Gap of an XYZ ferromagnet at its factorizing field on the ruby lattice 3.4.6.4

Spins ½ sit on the ruby lattice 3.4.6.4 (each site has 2 hexagon bonds and 2 triangle bonds). H sums a term h over the bonds: P + Q on hexagon bonds and (1/2)P + (1/2)Q on triangle bonds, where P projects on 3|↑↑⟩ − 5|↓↓⟩ and Q on the singlet. Bound the least nonzero level Δ in the limit of large tori.

All bounds are rounded outwards (lower ones down, upper ones up). The percentage width comes from the printed bounds.

In Pauli matrices, h = 1/2 − (8/17)XX′ − (1/34)YY′ − (2/17)(Z + Z′) on hexagon bonds and h = 1/4 − (4/17)XX′ − (1/68)YY′ − (1/17)(Z + Z′) on triangle bonds. The two uniform products of |↑⟩ ± (√15/5)|↓⟩ have zero energy, and overlap by 1/4 per site. This H also governs the second moments of a random circuit of Haar gates on sites of dimension 4.

Upper bounds. Call one ground state's spin 0 and the orthogonal spin 1. Then h on hexagon bonds gives 01 the energy 16/17 and 11 the energy 2/17, with amplitude −1/17 for 01 ↔ 10 and −√15/17 for 01 ↔ 11; h on triangle bonds gives 01 the energy 8/17 and 11 the energy 1/17, with amplitude −1/34 for 01 ↔ 10 and −√15/34 for 01 ↔ 11. Waves of a few flips become orthogonal to both ground states on large tori. One flip spread evenly over all sites costs 2 × 15/17 + 2 × 15/34 = 45/17. The normalized uniform waves of one flip, two on hexagon bonds and two on triangle bonds have the matrix [[45/17,−2√15/17,−√15/17], [−2√15/17,66/17,0], [−√15/17,0,80/17]], whose lowest level gives Δ ≤ 2.48. Bloch waves of all configurations within 1, 2, 3 moves of one flip (18, 74, 329 per cell, 0.1 s) give 2.48, 2.47, 2.46, and 87.1% of the best one's weight is on single flips. Allowing up to 4 moves gains nothing in the first 3 digits.

Lower bounds come from H² ≥ γH. In H², products of disjoint bonds are ≥ 0, and adjacent ones obey {h,h′} ≥ −c(h + h′), with c set by the worse parity sector of three spins:
hexagon then hexagon, on ↑↑↑, ↓↓↑, ↓↑↓, ↑↓↓: h + h′ = [[18,−15,0,−15], [−15,42,−17,0], [0,−17,34,−17], [−15,0,−17,42]]/34, {h,h′} = [[81,−195,255,−195], [−195,425,−357,257], [255,−357,289,−357], [−195,257,−357,425]]/578, c = 4/17
hexagon then triangle, on ↑↑↑, ↓↓↑, ↓↑↓, ↑↓↓: h + h′ = [[27,−30,0,−15], [−30,67,−17,0], [0,−17,51,−34], [−15,0,−34,59]]/68, {h,h′} = [[81,−195,255,−195], [−195,425,−357,257], [255,−357,289,−357], [−195,257,−357,425]]/1156, c = 2√2/17 ≤ 0.167
triangle then triangle, on ↑↑↑, ↓↓↑, ↓↑↓, ↑↓↓: h + h′ = [[18,−15,0,−15], [−15,42,−17,0], [0,−17,34,−17], [−15,0,−17,42]]/68, {h,h′} = [[81,−195,255,−195], [−195,425,−357,257], [255,−357,289,−357], [−195,257,−357,425]]/2312, c = 2/17
Also h² = h on hexagon bonds and h² = (1/2)h on triangle bonds. So the weakest bonds, the triangle ones, are left with γ = 1/2 − 4 × 0.167 − 2 × 2/17 ≈ −0.40, which proves nothing.

Knabe's argument squares the star of bonds at each site, which counts each adjacent pair once and each h² twice. The star of 4 has gap ≥ 0.455. Then the weakest bonds, the hexagon ones, are left with γ = 0.455 + 0.455 − 1 ≈ −0.090, which proves nothing.
The triangles of bonds have gap 13/17. Square each instead, correct the count of h², and pay c for the adjacent pairs left over. Then the weakest bonds, the hexagon ones, are left with γ = 1 − 4 × 0.167 − 2 × 4/17 ≈ −0.14, which proves nothing.

A semidefinite program instead splits H² − γH, sharing out its nearby products and each P and Q among clusters so that every cluster's operator is ≥ 0:
clusters added | shapes so far | unknown weights | Δ ≥ | seconds
three connected sites | 4 | 12 | fails (≈ −0.0063) | 0.03
a site with its neighbours and all their mutual bonds | 5 | 24 | 0.698 | 0.08
loops of 3, 4 and 6 sites | 7 | 36 | 1.15 | 0.2
all connected sets of 4 | 16 | 113 | 1.15 | 0.3
all connected sets of 5 | 42 | 484 | 1.56 | 1
Without the products of disjoint bonds, the last row would give 0.686.

So 1.56 ≤ Δ ≤ 2.46, a width of 37% of the upper bound.